A Schur complement for two electrons on a graph of six sites and 13 bonds

The bonds ⟨ij⟩ are 1–2, 1–3, 1–4, 1–5, 2–4, 2–5, 2–6, 3–4, 3–5, 3–6, 4–5, 4–6, 5–6. An up and a down electron hop with amplitude −t, and have energy U on the same site and V on bonded sites. Enclose the lowest eigenvalue E₀ for
  (a) t = 1; U = 4; V = −2
  (b) t = 1 on 1–2, 1–3, 2–6, 3–6 and 2 elsewhere; U = −8; V = −1
  (c) t = 3; U = 8; V = 1

Bounds, including intermediate ones, are rounded outwards (lower ones down, upper ones up). Percentages come from the rounded numbers as printed.

(a) Let ψ depend on the particles' sites, in the order named. No off-diagonal element is positive, so by Perron–Frobenius some ground state is nonnegative and has every symmetry. Up to the site permutations (1 2 6 3), (1 6) and (4 5), and exchanging the electrons, the amplitudes (with their weights) are ψ₁ on [1,1] (4), ψ₂ on [1,2] (8), ψ₃ on [1,4] (16), ψ₄ on [1,6] (4), ψ₅ on [4,4] (2), ψ₆ on [4,5] (2). The weight w counts the configurations that share an amplitude. H is symmetric for the squared norm Σ wψ², and ⟨H⟩ = Σ wψ(Hψ)/Σ wψ². On the amplitudes, H acts as
  (Hψ)₁ = 4ψ₁ − 4ψ₂ − 4ψ₃
  (Hψ)₂ = −2ψ₁ − 2ψ₂ − 4ψ₃ − 2ψ₄
  (Hψ)₃ = −ψ₁ − 2ψ₂ − 5ψ₃ − ψ₄ − ψ₅ − ψ₆
  (Hψ)₄ = −4ψ₂ − 4ψ₃
  (Hψ)₅ = −8ψ₃ + 4ψ₅ − 2ψ₆
  (Hψ)₆ = −8ψ₃ − 2ψ₅ − 2ψ₆

Single out ψ₃, which has the lowest diagonal entry. Call its index a, and write Hₐₖ for the coefficient of ψₖ in (Hψ)ₐ. The block Q of the other amplitudes has no positive off-diagonal element. So for any positive vector u, it exceeds the diagonal matrix of the ratios dₖ = (Qu)ₖ/uₖ by a sum of squares. Eliminating those amplitudes then proves H ≥ E, if E is below every dₖ and Σₖ HₐₖHₖₐ/(dₖ − E) ≤ Hₐₐ − E. With u = (1, …, 1) the ratios are 0, −6, −4, 2, −4, and E = −10.04 passes:
  4/(0 + 10.04) + 8/(−6 + 10.04) + 4/(−4 + 10.04) + 8/(2 + 10.04) + 8/(−4 + 10.04) ≤ 5.0299 ≤ −5 + 10.04 = 5.04.

With u = (5, 8, 7, 7, 11) the ratios are −12/5, −5, −32/7, 6/7, −36/11, and E = −9.89 passes:
  4/(−12/5 + 9.89) + 8/(−5 + 9.89) + 4/(−32/7 + 9.89) + 8/(6/7 + 9.89) + 8/(−36/11 + 9.89) ≤ 4.8755 ≤ −5 + 9.89 = 4.89.

For an upper bound, ψ = (4, 7, 8, 6, 6, 10) has Hψ = (−44, −66, −80, −60, −60, −96) and ⟨H⟩ = (−704 − 3696 − 10240 − 1440 − 720 − 1920)/(64 + 392 + 1024 + 144 + 72 + 200) = −780/79 ≤ −9.8734. Second-order perturbation theory, Hₐₐ − Σₖ HₐₖHₖₐ/(Hₖₖ − Hₐₐ), gives −5 − 4/9 − 8/3 − 4/5 − 8/9 − 8/3 ≈ −12.467, provably too low.

Hence −9.89 ≤ E₀ ≤ −9.8734, a gap of 0.21% of the trial energy's depth below the best unsymmetrized configuration (at −2). Numerically (uncertified) E₀ ≈ −9.8813, so the lower bound has 52% of the slack.

(b) Now
  (Hψ)₁ = −8ψ₁ − 4ψ₂ − 8ψ₃
  (Hψ)₂ = −2ψ₁ − ψ₂ − 8ψ₃ − 2ψ₄
  (Hψ)₃ = −2ψ₁ − 4ψ₂ − 5ψ₃ − 2ψ₄ − 2ψ₅ − 2ψ₆
  (Hψ)₄ = −4ψ₂ − 8ψ₃
  (Hψ)₅ = −16ψ₃ − 8ψ₅ − 4ψ₆
  (Hψ)₆ = −16ψ₃ − 4ψ₅ − ψ₆

Single out ψ₁. With u = (12, 18, 11, 39, 26) the ratios are −89/6, −145/9, −192/11, −704/39, −235/13, and E = −18.17 passes:
  8/(−89/6 + 18.17) + 16/(−145/9 + 18.17) ≤ 10.1688 ≤ −8 + 18.17 = 10.17.

For an upper bound, ψ = (9, 6, 9, 5, 19, 13) has Hψ = (−168, −106, −161, −96, −348, −233) and ⟨H⟩ = (−6048 − 5088 − 23184 − 1920 − 13224 − 6058)/(324 + 288 + 1296 + 100 + 722 + 338) ≤ −18.0971. Ignoring the degeneracy H₁₁ = H₅₅, second-order perturbation theory gives −8 − 8/7 − 16/3 ≈ −14.476, provably too high.

Hence −18.17 ≤ E₀ ≤ −18.0971, a gap of 0.72% of the trial energy's depth below the best unsymmetrized configuration (at −8). Numerically E₀ ≈ −18.1038, so the lower bound has 91% of the slack.

(c) Now
  (Hψ)₁ = 8ψ₁ − 12ψ₂ − 12ψ₃
  (Hψ)₂ = −6ψ₁ + ψ₂ − 12ψ₃ − 6ψ₄
  (Hψ)₃ = −3ψ₁ − 6ψ₂ − 8ψ₃ − 3ψ₄ − 3ψ₅ − 3ψ₆
  (Hψ)₄ = −12ψ₂ − 12ψ₃
  (Hψ)₅ = −24ψ₃ + 8ψ₅ − 6ψ₆
  (Hψ)₆ = −24ψ₃ − 6ψ₅ + ψ₆

Single out ψ₃. With u = (1, …, 1) the ratios are −4, −11, −12, 2, −5, and E = −24.44 passes:
  36/(−4 + 24.44) + 72/(−11 + 24.44) + 36/(−12 + 24.44) + 72/(2 + 24.44) + 72/(−5 + 24.44) ≤ 16.4392 ≤ −8 + 24.44 = 16.44.

With u = (7, 9, 10, 10, 12) the ratios are −52/7, −31/3, −54/5, 4/5, −4, and E = −24.34 passes:
  36/(−52/7 + 24.34) + 72/(−31/3 + 24.34) + 36/(−54/5 + 24.34) + 72/(4/5 + 24.34) + 72/(−4 + 24.34) ≤ 16.3318 ≤ −8 + 24.34 = 16.34.

For an upper bound, ψ = (4, 5, 6, 5, 6, 7) has Hψ = (−100, −121, −144, −132, −138, −173) and ⟨H⟩ = (−1600 − 4840 − 13824 − 2640 − 1656 − 2422)/(64 + 200 + 576 + 100 + 72 + 98) = −4497/185 ≤ −24.3081. Second-order perturbation theory gives −8 − 9/4 − 8 − 9/2 − 9/2 − 8 = −35.25, provably too low.

Hence −24.34 ≤ E₀ ≤ −24.3081, a gap of 0.13% of the trial energy's depth below the best unsymmetrized configuration (at 0). Numerically E₀ ≈ −24.3305, so the upper bound has 70% of the slack.